Temple's bound for an excited level of Li₄H₄¹⁵⁺ as a piece of the face-centred cubic lattice

Nuclei 1–8, of charges 3, 1, 3, 1, 1, 3, 1, 3, are fixed at (0,0,1), (0,1,0), (0,2,1), (1,0,0), (1,2,0), (2,0,1), (2,1,0) and (2,2,1), in units of 0.6/√2. An electron in ℝ³, at distances r₁, …, r₈ from them, has H = −½Δ − 3/r₁ − 1/r₂ − 3/r₃ − 1/r₄ − 1/r₅ − 3/r₆ − 1/r₇ − 3/r₈ in atomic units. We enclose the lowest level E that transforms like xy under C₄v, about the centroid, from a trial function's mean ⟨H⟩ and variance σ².

Bounds are rounded outwards (lower ones down, upper ones up), and gaps come from the printed numbers. Each basis's ⟨H⟩ and Eckart's numerator are rounded up, and ρ and Eckart's denominator down.

The point group C₄v makes the sites within {1,3,6,8} and {2,4,5,7} equivalent. The distances, which the sums use unrounded, are
site | to 1 | to 2 | to 3 | to 4 | to 5 | to 6 | to 7 | to 8 | others' charge/distance, summed
1 | 0 | 0.6 | 0.849 | 0.6 | 1.04 | 0.849 | 1.04 | 1.2 | 14.8
2 | 0.6 | 0 | 0.6 | 0.6 | 0.6 | 1.04 | 0.849 | 1.04 | 20.3

All trial functions below have E's symmetry. If ρ is at most the next level of that symmetry, then ⟨(H−E)(H−ρ)⟩ ≥ 0, so E ≥ ⟨H⟩ − σ²/(ρ − ⟨H⟩) once ⟨H⟩ < ρ. Birman–Schwinger with N Sturmian shells on each of the 8 sites and a bounded tail certifies these floors under the first three such levels:
N | lowest | second | third | time
2 | −26.7 | −17.1 | −16.8 | 60 ms
4 | −16.9 | −9.47 | −8.66 | 30 ms
6 | −15.7 | −8.26 | −7.77 | 60 ms
8 | −15.4 | −8.09 | −7.67 | 0.1 s
12 | −15.3 | −8.03 | −7.63 | 1.0 s
16 | −15.26 | −8.016 | −7.620 | 12 s
So take ρ = −8.02.

As a first trial function u, add up
8e^(−2.5rᵢ²) + 10e^(−12rᵢ²) + 4e^(−80rᵢ²) for i = 1,8, and its negative for i = 3,6.
With T = −½Δ and V = T − H, normalized u has ⟨T⟩ = 10.82, ⟨V⟩ = 25.86, ‖Tu‖² = 239.9, 2⟨Tu,Vu⟩ = 806.0 and ⟨V²⟩ = 821.9. So ⟨H⟩ is in [−15.04, −15.03] and σ² = ‖Hu‖² − ⟨H⟩² ≈ 239.9 − 806.0 + 821.9 − 226.0, from unrounded integrals, is at most 29.9, which gives E ≥ −15.04 − 29.9/7.01 ≥ −19.4.

Now give each site Gaussians with exponents 0.25×2.5ʲ, j = 0–32 for s, 0–16 for p, 0–7 for d and 2–5 for f, and keep their combinations of that symmetry; the interval integrals take 21 s. Temple uses the Ritz vector, and Lehmann's bound is Temple's maximized over the basis, which grows in j or in angular momentum, whichever gives the smaller σ². The split is the percentage of σ² within 0.025 of a site, from 0.025 to 0.25, and beyond 0.25 (uncertified).
basis | size | ⟨H⟩ | σ² ≤ | split | Temple | Lehmann | its gap/(−E)
s, j≤4 | 5 | −14.87 | 50.1 | 41/52/7 | −22.2 | −17.0 | 14%
s, j≤7 | 8 | −15.12 | 22.6 | 83/13/4 | −18.4 | −16.5 | 9.1%
s, j≤11 | 12 | −15.126 | 5.28 | 73/9/18 | −15.87 | −15.66 | 3.5%
s, j≤16 | 17 | −15.126 | 1.83 | 22/25/53 | −15.39 | −15.34 | 1.4%
sp, j≤16 | 68 | −15.2319 | 0.448 | 86/5/9 | −15.295 | −15.276 | 0.29%
sp, j≤21 | 73 | −15.2319 | 0.106 | 41/21/38 | −15.247 | −15.244 | 0.079%
spd, j≤21 | 113 | −15.23297 | 0.0415 | 95/2/3 | −15.2388 | −15.2384 | 0.036%
spd, j≤26 | 118 | −15.232978 | 0.00611 | 65/11/24 | −15.23383 | −15.23379 | 0.0053%
spd, j≤32 | 124 | −15.232978 | 0.00240 | 12/28/60 | −15.23332 | −15.23328 | 0.0020%
spdf, j≤32 | 152 | −15.2329956 | 0.000636 | 42/17/41 | −15.233084 | −15.233078 | 0.00054%
In the last row Temple's bound is 0.000636/7.21 ≈ 8.8×10⁻⁵ under ⟨H⟩, and beats the Sturmian floor −15.26.

Raising the top exponent from 5.7×10⁷ to 5.6×10⁹ divides σ² by 6.8 and lifts Temple's bound by 0.0050, while the unrounded ⟨H⟩ moves by less than 10⁻⁹. In the row s, j≤4, Lehmann's vector cuts Temple's error, measured from −15.2329956, 3.9-fold although only 33% of it is the wanted state; 18% is the last row's second Ritz state, at −8.01.

Leaving out some of the 152 functions moves the two unrounded bounds as follows:
left out | ⟨H⟩ rises by | Lehmann falls by
j>11 | 2.4×10⁻⁵ | 0.080
exponents up to 0.625 | 4.7×10⁻⁶ | 7.7×10⁻⁶
p | 0.0057 | 0.0092
d | 0.00055 | 0.0039
f | 1.7×10⁻⁵ | 0.00020
those on {1,3,6,8} | 0.53 | 0.81
those on {2,4,5,7} | 0.00034 | 0.0047

The second level's floor from N = 2, −17.1, is under E itself and can't serve as ρ. With ρ = −9.47 from N = 4, Temple's last gap would be 0.00011 in place of 8.8×10⁻⁵. Lehmann's method with two levels under ρ = −7.62 gives E ≥ −15.233177, no gain. Its floor for the second level of this symmetry, with the second Ritz value, puts that level in [−8.0101, −8.0079], which is [7.2228, 7.2252] above E. By Eckart's inequality, at most (⟨H⟩ − E)/(ρ − E) ≤ 8.3×10⁻⁵/7.21 ≤ 1.2×10⁻⁵ of the last Ritz vector's squared norm lies outside the true state. Altogether −15.233078 ≤ E ≤ −15.2329956.